Slicing a valley into transverse oscillators

(a) A particle in two dimensions has H = −∇² + V with V = x⁴/2 + 16(y − x/4)² (ħ²/2m = 1). E₀ is its lowest energy. Bound E₀ from below by solving for y at fixed x, and from above by a trial state.
(b) As in (a), with V = 2x⁴ + 16(y − x/4)².
(c) As in (a), with V = 3x⁴ + 16(y − x/4)².

Bounds are rounded outwards (lower ones down, upper ones up). Gaps and percentages come from the rounded numbers as printed.

(a) At fixed x the y oscillator has energy at least 4. So E₀ is at least the lowest level of a particle on the line, for which now V = x⁴/2 + 4. Its ground state is even, so work on x > 0. For real W(x), integrating ‖ψ′ + Wψ‖² by parts gives H = A†A + U, with A = d/dx + W and U = V + W′ − W² (W(0) = 0 leaves no boundary term). As A†A ≥ 0, E₀ ≥ inf U, and a number lies under U if the difference can be written with no negative term.

With W = ax, U = x⁴/2 − a²x² + a + 4, and inf U is largest near a = 0.793. For W = 2x/3,
  W′ = 2/3 and W² = 4x²/9
  U = x⁴/2 − 4x²/9 + 14/3
  U − 370/81 = x⁴/2 − 4x²/9 + 8/81 = (1/2)(x² − 4/9)² ≥ 0
so E₀ ≥ 370/81 > 4.567.

With W = bx² + ax, U = (1/2 − b²)x⁴ − 2abx³ − a²x² + 2bx + a + 4, and inf U is largest near a = 0.750 and b = 0.250. For W = x²/4 + 3x/4,
  W′ = x/2 + 3/4 and W² = x⁴/16 + 3x³/8 + 9x²/16
  U = 7x⁴/16 − 3x³/8 − 9x²/16 + x/2 + 19/4
  U − 19/4 = 7x⁴/16 − 3x³/8 − 9x²/16 + x/2 = x(x − 1)²(7x/16 + 1/2) ≥ 0
so E₀ ≥ 19/4 = 4.75.

Upper bound, in the plane. Under ψ², let x and y − κx/4 be independent Gaussians with variances α and β, and means 0. The Gaussian has ⟨H⟩ = 1/(4α) + 1/(4β) + κ²/(64β) + 3α²/2 + 16β + α(1 − κ)², and α = 5/12, β = 1/8 and κ = 3/4 give E₀ ≤ 3/5 + 2 + 9/128 + 25/96 + 2 + 5/192 = 9517/1920 < 4.957.

So 4.750 ≤ E₀ ≤ 4.957, a gap of 4.2% of the zero-point energy. Numerically (uncertified) E₀ ≈ 4.9386. On the same scale the lower bounds 4.567 and 4.750 miss it by 7.5% and 3.8%, and the upper by 0.37%. The problem on the line has its level near 4.8416, so slicing causes 51% of the best lower bound's miss.

(b) At fixed x the y oscillator has energy at least 4. So E₀ is at least the lowest level of a particle on the line, for which now V = 2x⁴ + 4.

With W = ax, U = 2x⁴ − a²x² + a + 4, and inf U is largest near a = 1.26. For W = x,
  W′ = 1 and W² = x²
  U = 2x⁴ − x² + 5
  U − 39/8 = 2x⁴ − x² + 1/8 = 2(x² − 1/4)² ≥ 0
so E₀ ≥ 39/8 = 4.875.

With W = bx² + ax, U = (2 − b²)x⁴ − 2abx³ − a²x² + 2bx + a + 4, and inf U is largest near a = 1.19 and b = 0.500. For W = 2x²/5 + 6x/5,
  W′ = 4x/5 + 6/5 and W² = 4x⁴/25 + 24x³/25 + 36x²/25
  U = 46x⁴/25 − 24x³/25 − 36x²/25 + 4x/5 + 26/5
  U − 77/15 = (x − 3/4)²(46x²/25 + 9x/5 + 57/520) + (3/26)(x − 5/24)² ≥ 0
so E₀ ≥ 77/15 > 5.133.

Upper bound, in the plane. The Gaussian has ⟨H⟩ = 1/(4α) + 1/(4β) + κ²/(64β) + 6α² + 16β + α(1 − κ)², and α = 9/32, β = 1/8 and κ = 11/16 give E₀ ≤ 8/9 + 2 + 121/2048 + 243/512 + 2 + 225/8192 < 5.451.

So 5.133 ≤ E₀ ≤ 5.451, a gap of 5.9% of the zero-point energy. Numerically (uncertified) E₀ ≈ 5.4223. On the same scale the lower bounds 4.875 and 5.133 miss it by 10% and 5.3%, and the upper by 0.53%. The problem on the line has its level near 5.3360, so slicing causes 30% of the best lower bound's miss.

(c) At fixed x the y oscillator has energy at least 4. So E₀ is at least the lowest level of a particle on the line, for which now V = 3x⁴ + 4.

With W = ax, U = 3x⁴ − a²x² + a + 4, and inf U is largest near a = 1.44. For W = 3x/2,
  W′ = 3/2 and W² = 9x²/4
  U = 3x⁴ − 9x²/4 + 11/2
  U − 325/64 = 3x⁴ − 9x²/4 + 27/64 = 3(x² − 3/8)² ≥ 0
so E₀ ≥ 325/64 > 5.07.

With W = bx² + ax, U = (3 − b²)x⁴ − 2abx³ − a²x² + 2bx + a + 4, and inf U is largest near a = 1.36 and b = 0.612. For W = 2x²/3 + 4x/3,
  W′ = 4x/3 + 4/3 and W² = 4x⁴/9 + 16x³/9 + 16x²/9
  U = 23x⁴/9 − 16x³/9 − 16x²/9 + 4x/3 + 16/3
  U − 16/3 = 23x⁴/9 − 16x³/9 − 16x²/9 + 4x/3 = x(x − 2/3)²(23x/9 + 83/189) + (25/21)x(x − 44/45)² ≥ 0
so E₀ ≥ 16/3 > 5.33.

Upper bound, in the plane. The Gaussian has ⟨H⟩ = 1/(4α) + 1/(4β) + κ²/(64β) + 9α² + 16β + α(1 − κ)², and α = 1/4, β = 1/8 and κ = 3/4 give E₀ ≤ 1 + 2 + 9/128 + 9/16 + 2 + 1/64 = 723/128 < 5.65.

So 5.33 ≤ E₀ ≤ 5.65, a gap of 5.7% of the zero-point energy. Numerically (uncertified) E₀ ≈ 5.612. On the same scale the lower bounds 5.07 and 5.33 miss it by 9.7% and 5.0%, and the upper by 0.68%. The problem on the line has its level near 5.529, so slicing causes 29% of the best lower bound's miss.